Moment hierarchy for the spin-1/2 XY model on the hyperhoneycomb lattice, J = (1, 1)

Spins 1/2 with Pauli matrices X, Y, Z sit on the infinite hyperhoneycomb lattice (the three-coordinated net (10,3)-b). Its 3D cell has four sites (A1 to A4), and A2(0,1,0) is A2 shifted by (0,1,0) cells. Each cell's six bonds form two symmetry classes:
class 1, J₁ = 1: A1–A4, A2–A3 (making dimers)
class 2, J₂ = 1: A1–A2, A1–A2(0,1,0), A3–A4(0,0,−1), A3–A4(1,0,−1) (making chains)
H = Σ J (XᵢXⱼ + YᵢYⱼ) counts each bond once. Bound the ground-state energy per site, e.

Bounds and proved ranges are rounded outwards (lower ends down, upper ends up). Gaps and percentages come from the printed numbers.

Let t₁, t₂ be the means of ⟨XX + YY⟩ over each class. Then e = 0.5 t₁ + t₂. Averaged over spin rotations about z, a bond has ⟨XX⟩ = ⟨YY⟩ = t/2. Squares give a first bound. Products are symmetrized, so that anticommuting strings cancel, and a string outside H is bounded by ±1.
Call A1 site 0 and A4, A2, A2(0,1,0) sites 1 to 3, with T₁ = X₀X₁+Y₀Y₁ and T₂ = X₀X₂+X₀X₃+Y₀Y₂+Y₀Y₃. For V = 4.9 + T₁ + T₂,
  0 ≤ V² = 24.01 + 9.8 T₁ + 9.8 T₂ + T₁² + 2T₁T₂ + T₂².
On average T₁ = t₁, T₂ = 2t₂, T₁² ≤ 4, T₁T₂ ≤ 4 and T₂² ≤ 12, so 9.8 t₁ + 19.6 t₂ ≥ −48.01.
Multiplying by 5/98 gives e ≥ −2.4495.

Any state bounds e from above. These repeat a unit along the given cell vectors, perhaps with commuting or disjoint gates on top, so that interval arithmetic can evaluate them on the infinite lattice.
optimized unit | repeated by | e ≤
four unentangled spins | (1,0,0) (0,1,0) (0,0,1) | −1.5 + 10⁻⁶
four spins with 6 commuting gates exp(−iθSᶻSᶻ), one a bond, in local axes | (1,0,0) (0,1,0) (0,0,1) | −1.6723
one 16-site cluster | (2,−1,−1) (1,1,0) (0,1,−1) | −1.6281
one 12-site cluster joined by three 4-site gates | (1,2,−1) (1,0,0) (0,1,1) | −1.6883

The matrix ⟨P†Q⟩ over any list of operators is positive semidefinite in every state. A ground state averaged over symmetries keeps its energy, so entries can be equated under translations and 16 point operations, and many vanish or coincide by spin symmetries and time reversal. Optimizing over the remaining entries, or moments, is a semidefinite program, whose dual certificate is verified in interval arithmetic. The list is centred on A1, with 1 included, and reach is the sum of an operator's sites' distances from the centre, in bonds. For example, with A1, A4, A2, A2(0,1,0) as sites 0 to 3, the matrix's real part includes
P \ Q | X₀ | X₁ | X₂ | iZ₀Y₂ | iZ₀Y₃
X₀ | 1 | (1/2)t₁ | (1/2)t₂ | (1/2)t₂ | (1/2)t₂
X₁ | (1/2)t₁ | 1 | ⟨X₁X₂⟩ | 0 | 0
X₂ | (1/2)t₂ | ⟨X₁X₂⟩ | 1 | −⟨Z₀Z₂⟩ | 0
iZ₀Y₂ | (1/2)t₂ | 0 | −⟨Z₀Z₂⟩ | 1 | ⟨Y₂Y₃⟩
iZ₀Y₃ | (1/2)t₂ | 0 | 0 | ⟨Y₂Y₃⟩ | 1

rung | operators added (how many) | moments | e ≥ | relative gap to −1.6883 | uncertified t₁, t₂ | seconds
1 | X, Y, Z to reach 1 (12); H's own bond strings to reach 1 (6) | 8 | −2.1214 | 26% | −1.41, −1.41 | <0.1
2 | X, Y, Z to reach 5 (252); H's own bond strings to reach 5 (42) | 322 | −2.1214 | 26% | −1.41, −1.41 | 0.1
3 | other Pauli strings on bonds to reach 3 (63) | 407 | −1.7774 | 5.3% | −1.18, −1.19 | 0.2
4 | products of spins two steps apart to reach 2 (81) | 620 | −1.7603 | 4.3% | −1.17, −1.17 | 0.4
5 | three-spin products to reach 2 (81) | 1259 | −1.7518 | 3.8% | −1.17, −1.17 | 0.8
6 | X, Y, Z to reach 7 (651); H's own bond strings to reach 7 (90); other Pauli strings on bonds to reach 7 (315); products of spins two steps apart to reach 4 (216); three-spin products to reach 5 (324) | 6626 | −1.7261 | 2.2% | −1.15, −1.15 | 56
Three-spin products live on connected triples.

Starting from rung 5's −1.7518, each group of operators is either dropped or extended by one shell, and the extensions' gains were used to choose rung 6:
operators | e ≥ if dropped | next reach (how many) | moments | e ≥ if extended
X, Y, Z | −1.7970 | 6 (420) | 1934 | −1.7467
H's own bond strings | −1.7518 | 7 (90) | 1487 | −1.7512
other Pauli strings on bonds | −1.7705 | 5 (147) | 1591 | −1.7436
products of spins two steps apart | −1.7649 | 4 (216) | 1925 | −1.7440
three-spin products | −1.7603 | 3 (243) | 1630 | −1.7452
Dropping X, Y, Z costs most, 0.0452 or 71% of that rung's gap. Of the extensions that were run, that of other Pauli strings on bonds gains most, 0.0082 or 13% of that rung's gap. Adding other Pauli strings on bonds gained 0.344 at first, but only 0.0187 of that is lost by dropping them now.

Rung 6 raises the −2.4495 worked out above to −1.7261, with a separate certificate that isn't printed. So −1.7261 ≤ e ≤ −1.6883, which is 0.1883 to 0.2261 below the unentangled state's −1.5. Quantum Monte Carlo on 1024 sites at temperature 1/10 gives an uncertified −1.6993 ± 0.0004, 71% of the way from the lower bound to the upper. Minimizing and maximizing a mean under rung 5 and e ≤ −1.6883 bounds it too.
symmetry-averaged mean | rung 6, uncertified | best trial state | proved range
t₁ | −1.149 | −1.140 | −1.462 to −0.821
t₂ | −1.151 | −1.118 | −1.278 to −0.957
XX on A1–A3 (2 steps) | 0.437 | not run | 0.298 to 0.514
XX on A1–A1(0,1,0) (2 steps) | 0.437 | not run | 0.265 to 0.541
XX on A1–A4(1,0,0) (3 steps) | −0.413 | not run | −0.537 to −0.193
XX on A1–A4(0,0,−1) (3 steps) | −0.413 | not run | −0.527 to −0.185
XX on A1–A1(1,0,0) (4 steps) | 0.409 | not run | not run

At other values of J₂, rung 5 and a state with commuting gates, its repeating unit and angles chosen afresh for each row, give these bounds, beside the rung's uncertified means:
J₂ | e ≥ | e ≤ | relative gap | t₁ | t₂ | XX on A1–A3
0.25 | −1.0362 | −1.0004 | 3.6% | −1.90 | −0.35 | 0.17
0.5 | −1.2098 | −1.1541 | 4.8% | −1.49 | −0.93 | 0.39
0.75 | −1.4674 | −1.4004 | 4.8% | −1.29 | −1.10 | 0.44
1.25 | −2.0489 | −1.9553 | 4.8% | −1.08 | −1.21 | 0.43
1.5 | −2.3537 | −2.2442 | 4.9% | −1.02 | −1.23 | 0.42
2 | −2.9759 | −2.8311 | 5.1% | −0.93 | −1.26 | 0.39